Bound states of a network with three attractive vertices and one lead

The wires are AB, BC, CE, DK, EG, EJ, GH, HI, JL of length 1; BD, DF, EF, IJ, JK, KL of length 2. A half-infinite lead starts at I. A continuous ψ has the energy ∫ψ′² + Σαψ(vertex)², with α = −1 at C and G; α = −1/2 at F; α = 0 at E and J; α = 1 at A, B and I; α = 2 at D, H, K and L. Count the levels λ = −κ² below the continuum, and bound them.

Bounds on λ and κ are rounded outwards (lower ones down, upper ones up), and for the supersolution κ coth κℓ is rounded down and κ/sinh κℓ up. Percentages and factors come from the printed bounds, and are rounded up.

For given vertex values, named after the vertices, the least energy is approached with ψ linear on the wires and nearly constant on the leads:

2A² + 7B²/2 + C² + 4D² + 7E²/2 + F²/2 + G² + 4H² + 5I²/2 + 3J² + 4K² + 7L²/2 − 2AB − 2BC − BD − 2CE − DF − 2DK − EF − 2EG − 2EJ − 2GH − 2HI − IJ − JK − 2JL − KL
= 2(A − B/2)² + 3(B − C/3 − D/6)² + (2/3)(C − D/4 − 3E/2)² + (1/2)(F − D − E)² + (27/8)(D − 2E/9 − 8K/27)² + (G − E − H)² + 3(H − E/3 − I/3)² + (13/6)(I − 2E/13 − 3J/13)² − (2/39)(E + 21J + 13K/3)² + (51/2)(J + 25K/153 − 2L/51)² + (3659/918)(K − 309L/3659)² + (12559/3659)L².

With one negative square, there is exactly one negative level.

Cutting every wire at its midpoint lowers all levels, and forcing ψ = 0 at a vertex's neighbours raises the lowest. Either way, each attractive vertex is left at the centre of a star, whose κ solves one equation.

vertex | cut star | pinned star
C, G | κ[2 tanh(κ/2)] = 1, κ ≤ 1.044 | unbound: Σ1/ℓ = 2 ≥ 1
F | κ[2 tanh(κ)] = 1/2, κ ≤ 0.522 | unbound: Σ1/ℓ = 1 ≥ 1/2

So λ₁ ≥ −1.09. No pinned star binds, though the network does.

For given vertex values, the least energy plus κ²∫ψ² is a quadratic form. Its matrix Q has the diagonal α + κ×(leads) + Σκ coth κℓ and the off-diagonals −κ/sinh κℓ. At κ = 0.26, (κ coth κℓ, κ/sinh κℓ) is (1.022, 0.989) for ℓ = 1; (0.544, 0.479) for ℓ = 2. Rounded down and applied to (10, 20, 58, 9, 41, 41, 54, 16, 9, 17, 5, 6), Q gives

A: 2.022×10 − 0.989×20 = 0.44
B: 3.588×20 − 0.989×(10 + 58) − 0.479×9 = 0.197
C: 1.044×58 − 0.989×(20 + 41) = 0.223
D: 4.110×9 − 0.479×(20 + 41) − 0.989×5 = 2.826
E: 3.610×41 − 0.989×(58 + 54 + 17) − 0.479×41 = 0.79
F: 0.588×41 − 0.479×(9 + 41) = 0.158
G: 1.044×54 − 0.989×(41 + 16) = 0.003
H: 4.044×16 − 0.989×(54 + 9) = 2.397
I: 2.826×9 − 0.989×16 − 0.479×17 = 1.467
J: 3.132×17 − 0.989×(41 + 6) − 0.479×(9 + 5) = 0.055
K: 4.110×5 − 0.989×9 − 0.479×(17 + 6) = 0.632
L: 3.566×6 − 0.989×17 − 0.479×5 = 2.188

Such a positive vector with no negative row (a supersolution) makes Q positive semidefinite, so λ₁ ≥ −0.0676. In general Q has one negative pivot for each level below −κ². Take the pivots from A to L.

At κ = 0.238 they are 2.02, 3.09, 0.720, 3.98, 2.22, 0.400, 0.467, 1.94, 2.29, 0.562, 2.38, 0.072, and at 0.237 the negative one is L's −0.19, so −0.05665 ≤ λ₁ ≤ −0.05616.

Against that upper bound, κ² of the deepest cut star overstates the binding energy by at most a factor of 20, and the supersolution, with κ set just above the numerical ground state's, overstates it by at most 21%.

With R the inverse of the zero-energy form's matrix, changing one α by −1/Rᵥᵥ makes that form singular, and a level passes through zero.

vertex | α | Rᵥᵥ | the count becomes
A | 1 | 0.4886 | 2 for α < about −1.05
B | 1 | −0.04558 | 0 for α ≥ about 22.9
C | −1 | −2.810 | 0 for α ≥ about −0.644
D | 2 | 0.1986 | 2 for α < about −3.04
E | 0 | −1.766 | 0 for α ≥ about 0.566
F | −1/2 | −0.4994 | 0 for α ≥ about 1.50
G | −1 | −2.170 | 0 for α ≥ about −0.539
H | 2 | 0.07672 | 2 for α < about −11.0
I | 1 | 0.3659 | 2 for α < about −1.73
J | 0 | 0.04610 | 2 for α < about −21.7
K | 2 | 0.2530 | 2 for α < about −1.95
L | 2 | 0.2913 | 2 for α < about −1.43